A vacancy with 18 nuclei, in a field

An electron spin 1/2 has H = 500 Sᶻ + Σ A S·I (model values, MHz) with 6 × ¹⁴N (I = 1, A = 12), 6 × ¹¹B (I = 3/2, A = 3), 3 × ¹⁴N (I = 1, A = −2) and 3 × ¹⁴N (I = 1, A = −10). Bound the lowest energy E at M = Sᶻ + Σ Iᶻ = −25/2, 1/2 and 31/2.

Bounds are rounded outwards (lower ones down, upper ones up), and the pieces' minima and the coefficients in Hψ/ψ are rounded down. Gains and percentages come from the printed bounds.

A star of bonds has no sign problem, so by Perron–Frobenius each group's total spin K is maximal in the lowest state, K = (6, 9, 3, 3). Give each a piece A S·K + βSᶻ − μm, with m = Sᶻ + Kᶻ. These sum to H − μM if Σβ = 500 + 3μ, and then E ≥ μM + the sum of their minima. Their lower Breit–Rabi levels are −A/4 − μm − ½√(A²(K+½)² + 2Aβm + β²), or AK/2 ± β/2 − μm in the stretched states m = ±(K+½). With μ = 0, β = (386, 114, 0, 0) gives E ≥ −229.954 − 70.790 − 3.000 − 15.000 = −318.744 at every M.

Barta's bound is E ≥ min Hψ/ψ for any ψ > 0, with the off-diagonal elements made negative. View a group as 2K qubits with n up, and take ψ = Π zⁿ. To the diagonal energy, flip-flops add −Σ|A|z(2K − n)/2 with the electron up, and −Σ|A|n/(2z) with it down.

M = −25/2. The basis state Sᶻ = −1/2, Kᶻ = (3, −9, −3, −3) gives E ≤ −(500 + 12×3 − 3×9 + 2×3 + 10×3)/2 = −272.5. With μ = −5.66 the minima are:
  A = 12, β = 484.29, at m = 3/2: −3 + 8.49 − ½√(78² + 17434.44 + 484.29²) ≥ −248.506
  A = 3, β = 31.08, at m = −19/2 (stretched): 13.5 − 15.54 − 53.77 ≥ −55.810
  A = −2, β = −10.76, at m = −5/2: 0.5 − 14.15 − ½√(7² − 107.6 + 10.76²) ≥ −17.431
  A = −10, β = −21.59, at m = −5/2: 2.5 − 14.15 − ½√(35² − 1079.5 + 21.59²) ≥ −24.016
So E ≥ −248.506 − 55.810 − 17.431 − 24.016 + 70.75 = −275.013. With z = (6.38, 0.276, 0.126, 0.825), Hψ/ψ is at least:
  electron up, Σn = 8: −273.818 + 44.28n₁ + 1.914n₂ − 0.874n₃ − 0.875n₄, least at (0, 0, 2, 6): −280.816
  electron down, Σn = 9: −218.5 − 6.941n₁ − 6.935n₂ − 6.937n₃ − 1.061n₄, least at (9, 0, 0, 0): −280.969
So E ≥ −280.969 by Barta. Diagonalizing 357 states certifies [−275.0072, −275.0071], with ⟨Kᶻ⟩ ≈ (2.98, −8.99, −3.00, −2.99).

M = 1/2. The basis state Sᶻ = −1/2, Kᶻ = (6, 1, −3, −3) gives E ≤ −(500 + 12×6 + 3×1 + 2×3 + 10×3)/2 = −305.5. With μ = −1.49 the minima are:
  A = 12, β = 276, at m = 11/2: −3 + 8.195 − ½√(78² + 36432 + 276²) ≥ −167.064
  A = 3, β = 232.53, at m = −1/2: −0.75 − 0.745 − ½√(28.5² − 697.59 + 232.53²) ≥ −117.884
  A = −2, β = −5, at m = −7/2 (stretched): −3 + 2.5 − 5.215 ≥ −5.715
  A = −10, β = −8, at m = −7/2 (stretched): −15 + 4 − 5.215 ≥ −16.215
So E ≥ −167.064 − 117.884 − 5.715 − 16.215 − 0.745 = −307.623. With z = (5.98, 6.31, 1, 1), Hψ/ψ is at least:
  electron up, Σn = 21: −418.43 + 41.88n₁ + 10.965n₂, least at (0, 9, 6, 6): −319.745
  electron down, Σn = 22: −218.5 − 7.004n₁ − 1.738n₂, least at (12, 10, 0, 0): −319.928
So E ≥ −319.928 by Barta. Diagonalizing 1230 states certifies [−306.6428, −306.6427], with ⟨Kᶻ⟩ ≈ (5.98, 1.01, −3.00, −3.00).

M = 31/2. The basis state Sᶻ = −1/2, Kᶻ = (6, 9, 3, −2) gives E ≤ −(500 + 12×6 + 3×9 − 2×3 + 10×2)/2 = −306.5. With μ = 4.4 the minima are:
  A = 12, β = 239.2, at m = 11/2: −3 − 24.2 − ½√(78² + 31574.4 + 239.2²) ≥ −181.209
  A = 3, β = 70, at m = 17/2: −0.75 − 37.4 − ½√(28.5² + 3570 + 70²) ≥ −86.323
  A = −2, β = 41, at m = 5/2: 0.5 − 11 − ½√(7² − 410 + 41²) ≥ −28.666
  A = −10, β = 163, at m = −5/2: 2.5 + 11 − ½√(35² + 8150 + 163²) ≥ −81.295
So E ≥ −181.209 − 86.323 − 28.666 − 81.295 + 68.2 = −309.293. With z = (15.48, 64.93, 99.89, 20.78), Hψ/ψ is at least:
  electron up, Σn = 36: −3871.91 + 98.88n₁ + 98.895n₂ + 98.89n₃ + 98.9n₄, least at (12, 18, 6, 0): −311.9
  electron down, Σn = 37: −218.5 − 6.388n₁ − 1.524n₂ + 0.989n₃ + 4.759n₄, least at (12, 18, 6, 1): −311.895
So E ≥ −311.9 by Barta. Diagonalizing 140 states certifies [−307.56341, −307.56340], with ⟨Kᶻ⟩ ≈ (6.00, 9.00, 3.00, −2.00).

Each bound's distance from the upper end of E's enclosure, relative to that end's gain below the basis state. The last two bounds optimize a log ψ that is quadratic in the n's:
M | gain | pieces | Barta | quadratic, lower | quadratic, upper
−25/2 | 2.5071 | 0.24% | 238% | −275.0072 (<0.01%) | −275.0071 (<0.01%)
1/2 | 1.1427 | 86% | 1163% | −307.43 (69%) | −306.6410 (0.15%)
31/2 | 1.0634 | 163% | 408% | −308.01 (42%) | −307.56326 (0.013%)